Ground state of a quantum tree with six Dirichlet ends

The wires are CD, DE, DG, EH, GI, CO, EO, FO, FO of length 1; AB, BC, DF, BO, GO of length 2. On each, the Hamiltonian is −d²/dx². At an end marked O, ψ = 0. At the vertices A to I, ψ is continuous and its outgoing slopes add up to zero. Bound the lowest level λ₁.

Bounds are rounded outwards (lower ones down, upper ones up), and the tabulated energies are rounded up. Gaps come from the printed bounds.

The total length is 19, and cutting AB, EH or GI would isolate a part from O, so rearrangement onto an interval with one free end gives λ₁ ≥ π²/1444 ≥ 0.00683.

The torsion function w solves −w″ = 1. Its vertex values, named after the vertices, obey Σ(own − neighbour's)/ℓ = Σℓ/2, summed over a vertex's wires, of lengths ℓ:

A − B = 2
−A + 3B − C = 6
−B + 5C − 2D = 4
−2C + 7D − 2E − F − 2G = 5
−2D + 6E − 2H = 3
−D + 5F = 4
−2D + 5G − 2I = 4
−2E + 2H = 1
−2G + 2I = 1

So (A, B, C, D, E, F, G, H, I) = (2512, 1868, 1160, 1322, 983, 522, 1418, 1144, 1579)/322.

wire | ℓ | w, with x from the first end | maximum | ∫w | ∫w²
AB | 2 | 1256/161 − x²/2 | 7.801 at A | 14.27 | 102.5
BC | 2 | 934/161 − 16x/161 − x²/2 | 5.801 at B | 10.07 | 51.6
CD | 1 | 580/161 + 323x/322 − x²/2 | 4.106 at D | 3.94 | 15.5
DE | 1 | 661/161 − 89x/161 − x²/2 | 4.106 at D | 3.66 | 13.5
DF | 2 | 661/161 − 39x/161 − x²/2 | 4.106 at D | 6.39 | 21.5
DG | 1 | 661/161 + 257x/322 − x²/2 | 4.424 at x = 257/322 | 4.34 | 18.8
EH | 1 | 983/322 + x − x²/2 | 3.553 at H | 3.39 | 11.5
GI | 1 | 709/161 + x − x²/2 | 4.904 at I | 4.74 | 22.5
BO | 2 | 934/161 − 306x/161 − x²/2 | 5.801 at B | 6.47 | 26.6
CO | 1 | 580/161 − 999x/322 − x²/2 | 3.602 at C | 1.88 | 4.6
EO | 1 | 983/322 − 411x/161 − x²/2 | 3.053 at E | 1.61 | 3.4
FO | 1 | 261/161 − 361x/322 − x²/2 | 1.621 at F | 0.89 | 1.0
FO | 1 | 261/161 − 361x/322 − x²/2 | 1.621 at F | 0.89 | 1.0
GO | 2 | 709/161 − 387x/322 − x²/2 | 4.404 at G | 5.07 | 16.1

For a positive function, the least value of −w″/w is a lower bound (Barta), so λ₁ ≥ 1/max w ≥ 0.1281. As a trial state, w gives λ₁ ≤ ∫w/∫w² ≈ 67.61/310.1, at most 0.2181.

Grounding one more vertex (ψ = 0 there) gives a lowest level of at most λ₂. The new torsion function peaks at 4.698 for A, 4.482 for B, 6 for C, 62/9 for D, 7.505 for E, 131/17 for F, 7.403 for G, 23/3 for H and 7.589 for I. With B grounded it has A = 2, C = 602/275, D = 191/55, E = 301/110, F = 411/275, G = 219/55, H = 178/55, I = 493/110 and peaks at I, so Barta gives λ₂ ≥ 0.223.

With more digits, the energy of w is 67.614/310.14 ≈ 0.21801, and its variance is 19/310.14 − 0.21801² ≈ 0.01373. Temple's bound is 0.21801 − 0.01373/(0.223 − 0.21801), which leaves nothing. Each further step solves −v″ = w and replaces w by v. The table gives its energy and variance, and Temple's bound both with λ₂ ≥ 0.223 and with λ₂ ≥ 0.334, which an exact count of levels proves.

step | upper | variance | lower, with 0.223 | with 0.334 | smaller gap/upper | time so far
1 | 0.2181 | 0.01373 | no bound | 0.0996 | 54% | <1 ms
2 | 0.19836 | 0.001312 | 0.1451 | 0.1886 | 4.9% | 2 ms
3 | 0.19237 | 0.000423 | 0.1785 | 0.1893 | 1.6% | 4 ms
4 | 0.1903711 | 0.0001381 | 0.18613 | 0.18940 | 0.51% | 7 ms

With the bound on λ₂ at 1.75 times the last energy, this converges slowly. On a wire of length ℓ, a solution of energy k² is fixed by its end values, which allows an exact count. The number of levels below k² is Σ⌊kℓ/π⌋ plus the number of negative Gaussian pivots of the vertex matrix with diagonal Σ cot kℓ and off-diagonals −1/sin kℓ.

Here every kℓ is below π, so only the pivots count.

k | pivots, A to I | count
0.4352 | 0.843, 0.500, 1.72, 4.03, 5.06, 4.60, 3.15, 0.839, 0.0027 | 0
0.4353 | 0.843, 0.498, 1.71, 4.01, 5.05, 4.60, 3.14, 0.835, −0.013 | 1

The count alone gives 0.189399 ≤ λ₁ ≤ 0.189487. The iteration's best lower bound is sharper, so in all 0.18940 ≤ λ₁ ≤ 0.189487.